A one-dimensional mixture of four Bose gases with contact repulsion

Spinless particles fill an infinite line, with ħ = 1, total density 1 and pair potentials λc δ(x − x′). We bound the ground-state energy per particle, E, at λ = 0.02, 0.2, 1 and 5.

Species | Density | Mass | c with A | c with B | c with C | c with D
A (boson) | 0.3 | 1 | 5 | 1 | 0 | 2
B (boson) | 0.1 | 5 | 1 | 6 | 5 | 2
C (boson) | 0.4 | 1 | 0 | 5 | 5 | 1
D (boson) | 0.2 | 5 | 2 | 2 | 1 | 2

Bounds on E and e(γ) are rounded outwards (lower ones down, upper ones up). Gaps come from the printed numbers.

A Lieb–Liniger gas of density n, inverse mass μ and coupling g has the energy density μn³e(γ)/2, with γ = g/(μn). Here e rises from γ at weak coupling to π²/3, and is enclosed from its integral equation, at the unrounded γ. The lowest state of any symmetry is bosonic, so this is a lower bound for any set of species that share μ and g. Split H into such pieces, where the μ's of those that hold a species add to at most its 1/mass, and the g's of those that hold a pair to at most its λc. The pieces' energies add to a lower bound.

λ | Piece | n | μ | g | γ | e(γ) ≥ | Energy
0.02 | ABD | 0.6 | 0.053 | 0.02 | 0.629 | 0.4425 | 0.00253
0.02 | BCD | 0.7 | 0.064 | 0.02 | 0.446 | 0.3326 | 0.00365
0.02 | BC | 0.5 | 0.083 | 0.037 | 0.892 | 0.5848 | 0.00303
0.02 | A | 0.3 | 0.947 | 0.08 | 0.282 | 0.2232 | 0.00285
0.02 | C | 0.4 | 0.853 | 0.043 | 0.126 | 0.1080 | 0.00295
So E ≥ 0.0150. Unused coupling: AD 0.02, BB 0.043, BC 0.043.
0.2 | ABD | 0.6 | 0.089 | 0.2 | 3.75 | 1.530 | 0.0147
0.2 | BCD | 0.7 | 0.111 | 0.2 | 2.57 | 1.233 | 0.0235
0.2 | A | 0.3 | 0.911 | 0.8 | 2.93 | 1.332 | 0.0164
0.2 | C | 0.4 | 0.889 | 0.8 | 2.25 | 1.133 | 0.0322
So E ≥ 0.086. Unused coupling: AD 0.2, BB 0.8, BC 0.8.
1 | ABD | 0.6 | 0.07 | 1 | 23.8 | 2.803 | 0.0212
1 | BCD | 0.7 | 0.13 | 1 | 11.0 | 2.376 | 0.0530
1 | A | 0.3 | 0.93 | 4 | 14.3 | 2.545 | 0.0320
1 | C | 0.4 | 0.87 | 4 | 11.5 | 2.406 | 0.0670
So E ≥ 0.173. Unused coupling: AD 1, BB 4, BC 4.
5 | BCD | 0.7 | 0.2 | 5 | 35.7 | 2.951 | 0.1012
5 | A | 0.3 | 1 | 25 | 83.3 | 3.137 | 0.0423
5 | C | 0.4 | 0.8 | 20 | 62.5 | 3.089 | 0.0791
So E ≥ 0.222. Unused coupling: AB 5, AD 10, BB 25, BC 20, BD 5, DD 5.

From above, a group of species shares one Lieb–Liniger wavefunction, with μ averaged over its particles and g over its pairs. Groups that overlap are independent, and add the mean field λc n n′ for each two of their species. Separate domains divide the line; n is then the density inside one, and its energy is weighted by its share.

λ | Group | Domain (share) | n | μ | g | γ | e(γ) ≤ | Energy
0.02 | AD | 1 (1) | 0.5 | 0.68 | 0.0616 | 0.181 | 0.1506 | 0.00640
0.02 | BC | 1 (1) | 0.5 | 0.84 | 0.1008 | 0.240 | 0.1939 | 0.01018
Mean field adds 0.00300, so E ≤ 0.0196.
0.2 | AD | 1 (0.87) | 50/87 | 0.68 | 0.616 | 1.58 | 0.89297 | 0.05014
0.2 | C | 1 (0.87) | 40/87 | 1 | 1 | 2.18 | 1.1096 | 0.04691
0.2 | B | 2 (0.13) | 10/13 | 0.2 | 1.2 | 7.80 | 2.1270 | 0.01259
Mean field adds 0.01839, so E ≤ 0.129.
1 | A | 1 (0.71) | 30/71 | 1 | 5 | 11.8 | 2.426 | 0.0650
1 | C | 1 (0.71) | 40/71 | 1 | 5 | 8.88 | 2.225 | 0.1412
1 | BD | 2 (0.29) | 30/29 | 0.2 | 22/9 | 11.8 | 2.425 | 0.0779
So E ≤ 0.285.
5 | A | 1 (0.72) | 5/12 | 1 | 25 | 60.0 | 3.082 | 0.0803
5 | C | 1 (0.72) | 5/9 | 1 | 25 | 45.0 | 3.017 | 0.1862
5 | BD | 2 (0.28) | 15/14 | 0.2 | 110/9 | 57.0 | 3.072 | 0.1058
So E ≤ 0.373.

Method | λ = 0.02 | λ = 0.2 | λ = 1 | λ = 5
E ≥, pieces of one species (0.04 s per λ) | 0.0106 | 0.060 | 0.117 | 0.144
E ≥, pieces of up to two species (0.1 s) | 0.0143 | 0.080 | 0.160 | 0.204
E ≥, pieces of up to three species (0.2 s) | 0.0150 | 0.086 | 0.173 | 0.222
E ≥, pieces of up to four species (0.1 s) | 0.0150 | 0.086 | 0.173 | 0.222
E ≤, all independent | 0.0201 | 0.155 | 0.588 | 2.495
E ≤, one group | 0.0210 | 0.165 | 0.521 | 0.983
E ≤, all apart | 0.0371 | 0.255 | 0.652 | 0.974
E ≤, best grouping | 0.0196 | 0.129 | 0.285 | 0.373
best gap/upper bound | 23% | 33% | 39% | 40%